Anticommuting sets for ten Pauli strings on five qubits

Each site has a spin ½ with Pauli matrices X, Y, Z, and a string is a product of these. Enclose the lowest eigenvalue E₀ of
  (a) H = −2X₁Y₃ + 2X₂Z₅ − 2Z₂Z₅ + Z₃Z₄ + 2Z₃Y₅ − 2Z₁Z₂X₄ + Y₁Y₂Y₄ − Z₂X₃X₄ + 2Z₂X₃Z₄ + Y₂X₃Y₄
  (b) H = X₁Y₃ + 2X₂Z₅ − 4Z₂Z₅ − 3Z₃Z₄ + 3Z₃Y₅ + Z₁Z₂X₄ − 4Y₁Y₂Y₄ − 2Z₂X₃X₄ + 4Z₂X₃Z₄ − 2Y₂X₃Y₄

Bounds are rounded outwards (lower ones down, upper ones up). Percentages come from the rounded numbers as printed.

(a) Giving each term its own lowest eigenvalue, E₀ ≥ −16. These terms anticommute:
  X₁Y₃ with Z₃Z₄, Z₃Y₅, Z₁Z₂X₄, Y₁Y₂Y₄, Z₂X₃X₄, Z₂X₃Z₄, Y₂X₃Y₄
  X₂Z₅ with Z₂Z₅, Z₃Y₅, Z₁Z₂X₄, Y₁Y₂Y₄, Z₂X₃X₄, Z₂X₃Z₄, Y₂X₃Y₄
  Z₂Z₅ with Z₃Y₅, Y₁Y₂Y₄, Y₂X₃Y₄
  Z₃Z₄ with Z₁Z₂X₄, Y₁Y₂Y₄, Z₂X₃Z₄
  Z₃Y₅ with Z₂X₃X₄, Z₂X₃Z₄, Y₂X₃Y₄
  Z₁Z₂X₄ with Y₁Y₂Y₄, Z₂X₃Z₄
  Z₂X₃X₄ with Z₂X₃Z₄
A sum Σ aP of mutually anticommuting strings squares to Σ a², so it is at least −√(Σ a²). Splitting the terms into such groups,
  −2X₁Y₃ − 2Z₁Z₂X₄ + Z₃Z₄ + Y₁Y₂Y₄ ≥ −√(4 + 4 + 1 + 1) = −√10
  −Z₂X₃X₄ + 2Z₂X₃Z₄ ≥ −√(1 + 4) = −√5
  Y₂X₃Y₄ + 2X₂Z₅ − 2Z₂Z₅ + 2Z₃Y₅ ≥ −√(1 + 4 + 4 + 4) = −√13
and E₀ ≥ −√5 − √10 − √13 ≥ −9.0039.

Putting a = ⟨P⟩ gives Σ⟨P⟩² ≤ 1 on any such set. These inequalities can be added with weights, even where the sets overlap. The weighted sets
  3 × {X₁Y₃, Z₃Z₄, Z₁Z₂X₄, Z₂X₃Z₄}
  3 × {X₁Y₃, Z₃Z₄, Z₁Z₂X₄, Y₁Y₂Y₄}
  1 × {X₁Y₃, Z₃Y₅, Z₂X₃X₄, Z₂X₃Z₄}
  5 × {X₂Z₅, Z₂Z₅, Z₃Y₅, Y₂X₃Y₄}
  2 × {X₂Z₅, Z₃Y₅, Z₂X₃X₄, Z₂X₃Z₄}
add up to 7⟨X₁Y₃⟩² + 7⟨X₂Z₅⟩² + 5⟨Z₂Z₅⟩² + 6⟨Z₃Z₄⟩² + 8⟨Z₃Y₅⟩² + 6⟨Z₁Z₂X₄⟩² + 3⟨Y₁Y₂Y₄⟩² + 3⟨Z₂X₃X₄⟩² + 6⟨Z₂X₃Z₄⟩² + 5⟨Y₂X₃Y₄⟩² ≤ 14. By Cauchy–Schwarz, with each squared coupling divided by its coefficient in that sum,
  ⟨H⟩² ≤ 14·(4/7 + 4/7 + 4/5 + 1/6 + 4/8 + 4/6 + 1/3 + 1/3 + 4/6 + 1/5) = 202/3,
so E₀ ≥ −8.2057.

For an upper bound, take these blocks side by side (unnormalized, with Z = 1 on ↑):
  2i|↑↑⟩ + i|↑↓⟩ + 7|↓↑⟩ − 4|↓↓⟩ on sites 1 and 3, with ⟨Y₁⟩ = −2/7, ⟨Z₁⟩ = −6/7, ⟨X₃⟩ = −26/35, ⟨Z₃⟩ = 18/35, ⟨X₁Y₃⟩ = 3/7
  −2i|↑↑↑⟩ − |↑↑↓⟩ + i|↑↓↑⟩ + 2|↑↓↓⟩ + i|↓↑↑⟩ + 2|↓↑↓⟩ + i|↓↓↑⟩ + 5|↓↓↓⟩ on sites 2, 4 and 5, with ⟨Z₄⟩ = −21/41, ⟨Y₅⟩ = −22/41, ⟨X₂Z₅⟩ = −18/41, ⟨Y₂Y₄⟩ = 24/41, ⟨Z₂X₄⟩ = −30/41, ⟨Z₂Z₄⟩ = 21/41, ⟨Z₂Z₅⟩ = 27/41
A term's mean is the product of its parts' means in the blocks. This gives ⟨H⟩ = −2·(3/7) + 2·(−18/41) − 2·(27/41) + (18/35)·(−21/41) + 2·(18/35)·(−22/41) − 2·(−6/7)·(−30/41) + (−2/7)·(24/41) − (−30/41)·(−26/35) + 2·(21/41)·(−26/35) + (24/41)·(−26/35) = −246/35 ≤ −7.0285.

Hence −8.2057 ≤ E₀ ≤ −7.0285, a gap of 17% of the trial energy's depth below the spectrum's mean (at 0). Numerically (uncertified) E₀ ≈ −7.7894, so the upper bound has 65% of the slack. In the numerical ground state the sets have Σ⟨P⟩² ≈ 0.91, 0.88, 0.94, 0.97, 0.87. Equality in the bound would need, among other things, ⟨Z₂X₃Z₄⟩ ≈ −0.57, ⟨Y₁Y₂Y₄⟩ ≈ −0.57 and ⟨Z₂Z₅⟩ ≈ 0.68, where that state has −0.43, −0.39 and 0.62.

(b) Term by term, E₀ ≥ −26. Grouping the terms,
  X₁Y₃ + Z₁Z₂X₄ − 3Z₃Z₄ − 4Y₁Y₂Y₄ ≥ −√(1 + 1 + 9 + 16) = −3√3
  −2Z₂X₃X₄ + 4Z₂X₃Z₄ ≥ −√(4 + 16) = −2√5
  −2Y₂X₃Y₄ + 2X₂Z₅ − 4Z₂Z₅ + 3Z₃Y₅ ≥ −√(4 + 4 + 16 + 9) = −√33
and E₀ ≥ −3√3 − 2√5 − √33 ≥ −15.4129.

The weighted sets
  2 × {X₁Y₃, Z₃Z₄, Z₁Z₂X₄, Z₂X₃Z₄}
  3 × {X₁Y₃, Z₃Z₄, Z₁Z₂X₄, Y₁Y₂Y₄}
  3 × {X₂Z₅, Z₂Z₅, Y₁Y₂Y₄}
  4 × {X₂Z₅, Z₂Z₅, Z₃Y₅, Y₂X₃Y₄}
  4 × {X₂Z₅, Z₃Y₅, Z₂X₃X₄, Z₂X₃Z₄}
add up to 5⟨X₁Y₃⟩² + 11⟨X₂Z₅⟩² + 7⟨Z₂Z₅⟩² + 5⟨Z₃Z₄⟩² + 8⟨Z₃Y₅⟩² + 5⟨Z₁Z₂X₄⟩² + 6⟨Y₁Y₂Y₄⟩² + 4⟨Z₂X₃X₄⟩² + 6⟨Z₂X₃Z₄⟩² + 4⟨Y₂X₃Y₄⟩² ≤ 16. By Cauchy–Schwarz,
  ⟨H⟩² ≤ 16·(1/5 + 4/11 + 16/7 + 9/5 + 9/8 + 1/5 + 16/6 + 4/4 + 16/6 + 4/4) = 245926/1155,
so E₀ ≥ −14.5919.

For an upper bound, take these blocks side by side:
  |↑⟩ − i|↓⟩ on site 1, with ⟨X₁⟩ = ⟨Z₁⟩ = 0, ⟨Y₁⟩ = −1
  3|↑↑↑⟩ − |↑↑↓⟩ − 2|↑↓↑⟩ + 3|↓↑↑⟩ + 3|↓↑↓⟩ − 6|↓↓↓⟩ on sites 2, 3 and 4, with ⟨X₂⟩ = 3/17, ⟨Z₂⟩ = −10/17, ⟨Y₃⟩ = 0, ⟨Z₃⟩ = −3/17, ⟨Y₂Y₄⟩ = ⟨Z₂X₃Z₄⟩ = −12/17, ⟨Z₂X₄⟩ = −6/17, ⟨Z₃Z₄⟩ = ⟨Z₂X₃X₄⟩ = 10/17, ⟨Y₂X₃Y₄⟩ = 12/17
  |↓⟩ on site 5, with ⟨Y₅⟩ = 0, ⟨Z₅⟩ = −1
This gives ⟨H⟩ = 2·(3/17)·(−1) − 4·(−10/17)·(−1) − 3·(10/17) − 4·(−1)·(−12/17) − 2·(10/17) + 4·(−12/17) − 2·(12/17) = −216/17 ≤ −12.7058.

Hence −14.5919 ≤ E₀ ≤ −12.7058, a gap of 15% of the trial energy's depth below the spectrum's mean (at 0). Numerically E₀ ≈ −13.6011, so the lower bound has 53% of the slack. In the ground state the sets have Σ⟨P⟩² ≈ 0.80, 0.82, 0.87, 0.91, 0.93. Equality in the bound would need, among other things, ⟨Z₃Z₄⟩ ≈ 0.66, ⟨Z₂X₃Z₄⟩ ≈ −0.73 and ⟨Y₁Y₂Y₄⟩ ≈ 0.73, where that state has 0.54, −0.66 and 0.68.